Building a superpotential for a Green–Sellin–Zachor potential, one function at a time

In the continuum in three dimensions, H = −½∇² + V(r) in atomic units, with V(r) = −(1 + 30/(1 + 1.5(e^(2r) − 1)))/r. Bound the lowest level E with ℓ = 2 and with ℓ = 4 by factorizing H. Errors are relative to the binding energy.

Bounds are rounded outwards (lower ones down, upper ones up). Errors come from the printed numbers, unless stated otherwise.

For ℓ = 2 and any φ(r), let A = d/dr − 3/r + φ. On reduced radial functions H = ½A†A + L, where L = V + ½(φ′ + 6φ/r − φ²), so E ≥ inf L (Barta), as A†A ≥ 0. If the solution of Au = 0 has a finite norm and energy, it gives the upper bound ⟨L⟩. Maximizing inf L is a convex problem. Of 27 candidate terms, each step adds the one that does best and can be rounded and proved in interval arithmetic, with near ties going to the shorter formula. A few of the others, picked by rank, are compared with it, using unrounded and uncertified optima. The tables give each step's bounds, L at a few radii, and the time to round and prove the lower bound. Errors are measured from the middle of the node count's interval.

1. Alone, 1/(1 + r) leaves an error of 6.1%. Using e^(−r) instead would make it 6.0 times as large, and using 1/√r instead would make it 15 times as large. With φ = 31/(3(1 + r)), L = −1/r + 31/(r(1 + r)) − 527/(9(1 + r)²) − 30/(r(1.5e^(2r) − 0.5)) ≥ −3.47, tightest at r ≈ 0.47. Here u = r³ (1 + r)^(−31/3).
2. Adding r/(0.01 + r²) removes 15% of the error. That gain would be 88% as large with r e^(−4r²), 65% with r e^(−10r) and under 1% with a constant. With φ = 10.4/(1 + r) − 0.024r/(0.01 + r²), L = −1/r + 31.2/(r(1 + r)) − 0.084/(0.01 + r²) − 59.28/(1 + r)² + 0.2496r/((1 + r)(0.01 + r²)) + 0.023712r²/(0.01 + r²)² − 30/(r(1.5e^(2r) − 0.5)) ≥ −3.44, tightest at r ≈ 0.49. Here u = r³ (0.01 + r²)^(0.012) (1 + r)^(−10.4).
3. Adding r e^(−4r²) removes 77% of the error. That gain would be 63% as large with e^(−10r), 24% with r e^(−10r) and 1.7% with a constant. With φ = 10.78/(1 + r) − 0.075r/(0.01 + r²) − 0.8r e^(−4r²), φ′ = −10.78/(1 + r)² + 7.5(1 + 10r)(10r − 1)/(1 + 100r²)² + 0.8(8r² − 1)e^(−4r²) and L ≥ −3.31, tightest at r ≈ 0.37 and 0.79.
4. Adding e^(−r) removes 44% of the error. That gain would be 82% as large with r/√(4 + r²). With φ = 11.7/(1 + r) − 0.01r/(0.01 + r²) − 0.36r e^(−4r²) − 1.349e^(−r), φ′ = −11.7/(1 + r)² + (1 + 10r)(10r − 1)/(1 + 100r²)² + 0.36(8r² − 1)e^(−4r²) + 1.349e^(−r) and L ≥ −3.293, tightest at r ≈ 0.36 and 0.78.
5. Adding r/(4 + r²) removes 91% of the error. That gain would be 99.7% as large with a constant. With φ = 18/(1 + r) − 0.002r/(0.01 + r²) + 0.077r e^(−4r²) − 7.662e^(−r) − 3.954r/(4 + r²), φ′ = −18/(1 + r)² + 0.2(1 + 10r)(10r − 1)/(1 + 100r²)² + 0.077(1 − 8r²)e^(−4r²) + 7.662e^(−r) + 3.954(2 + r)(r − 2)/(4 + r²)² and L ≥ −3.2731, tightest at r ≈ 0.39 and 1.1.

A validated node count gives −3.2710552 < E < −3.2710551.
step | lower | error | upper | error | L(0.1) | L(0.3) | L(0.49) | L(0.78) | L(1) | time
1 | −3.47 | 6.1% | −3.2643 | 0.21% | −1.78 | −3.27 | −3.47 | −3.23 | −2.97 | 20 ms
2 | −3.44 | 5.2% | −3.2652 | 0.18% | −3.04 | −3.24 | −3.43 | −3.24 | −2.99 | 50 ms
3 | −3.31 | 1.2% | −3.2695 | 0.048% | −3.265 | −3.285 | −3.289 | −3.310 | −3.242 | 80 ms
4 | −3.293 | 0.67% | −3.27050 | 0.017% | −3.192 | −3.284 | −3.281 | −3.293 | −3.252 | 0.1 s
5 | −3.2731 | 0.063% | −3.271041 | 0.00043% | −3.2691 | −3.2724 | −3.2725 | −3.2698 | −3.2723 | 0.1 s

Refitting without one term multiplies the final unrounded error by 31 (1/(1 + r)), 2.3 (r/(0.01 + r²)), 2.0 (r e^(−4r²)), 13 (e^(−r)) and 11 (r/(4 + r²)). At step 5 the dual optimum (uncertified), the lowest-energy distribution that these terms can't rule out, puts probabilities 0.0166, 0.7480 and 0.2354 at r ≈ 0.0822, 0.398 and 1.07. Its ⟨r⟩ ≈ 0.551 and ⟨V⟩ ≈ −27.6 compare with the true 0.539 and −27.6.

For ℓ = 4, L = V + ½(φ′ + 10φ/r − φ²).

1. Alone, 1/r leaves an error of 23%. Using 1/√r instead would make it 4.3 times as large. With φ = 4.5/r, L = 10.125/r² − 1/r − 30/(r(1.5e^(2r) − 0.5)) ≥ −0.0247, tightest at r ≈ 20.
2. Adding r/√(400 + r²) removes 98% of the error. That gain would be 97% as large with r e^(−0.02r). With φ = 1.46/r + 0.1833r/√(400 + r²), L = 5.5042/r² − 1/r + 0.740532/√(400 + r²) − 0.016799445r²/(400 + r²) − 0.09165r²/(400 + r²)^(3/2) − 30/(r(1.5e^(2r) − 0.5)) ≥ −0.020089, tightest at r ≈ 18 and 36. Here u = r^(3.54) exp(−0.1833√(400 + r²)).
3. Adding e^(−0.2r) removes 40% of the error. That gain would be 101% as large with r e^(−0.0025r²) (a longer formula, which leaves nearly the same error). With φ = 1.53/r + 0.1796r/√(400 + r²) − 0.15e^(−0.2r), L = 5.71455/r² − 1/r − 0.5205e^(−0.2r)/r + 0.015e^(−0.2r) − 0.01125e^(−0.4r) + 0.713012/√(400 + r²) + 0.02694r e^(−0.2r)/√(400 + r²) − 0.01612808r²/(400 + r²) − 0.0898r²/(400 + r²)^(3/2) − 30/(r(1.5e^(2r) − 0.5)) ≥ −0.020053, tightest at r ≈ 15 and 31.

A validated node count gives −0.02000002 < E < −0.02000001.
step | lower | error | upper | error | L(10) | L(19) | L(27) | L(36) | L(50) | time
1 | −0.0247 | 23% | u ∉ L² | – | 0.0012 | −0.0246 | −0.0231 | −0.0200 | −0.0159 | 20 ms
2 | −0.020089 | 0.44% | −0.019989 | 0.055% | −0.01602 | −0.020085 | −0.020056 | −0.020087 | −0.019996 | 60 ms
3 | −0.020053 | 0.26% | −0.0199980 | 0.010% | −0.01859 | −0.020018 | −0.020039 | −0.020028 | −0.019814 | 80 ms

At step 3 the dual optimum (uncertified), the lowest-energy distribution that these terms can't rule out, puts probabilities 0.224 and 0.776 at r ≈ 15.4 and 30.3. Its ⟨r⟩ ≈ 27.0 and ⟨V⟩ ≈ −0.0402 compare with the true 27.5 and −0.0400.

These factorizations alone put the excitation energy between 3.2509 and 3.2532.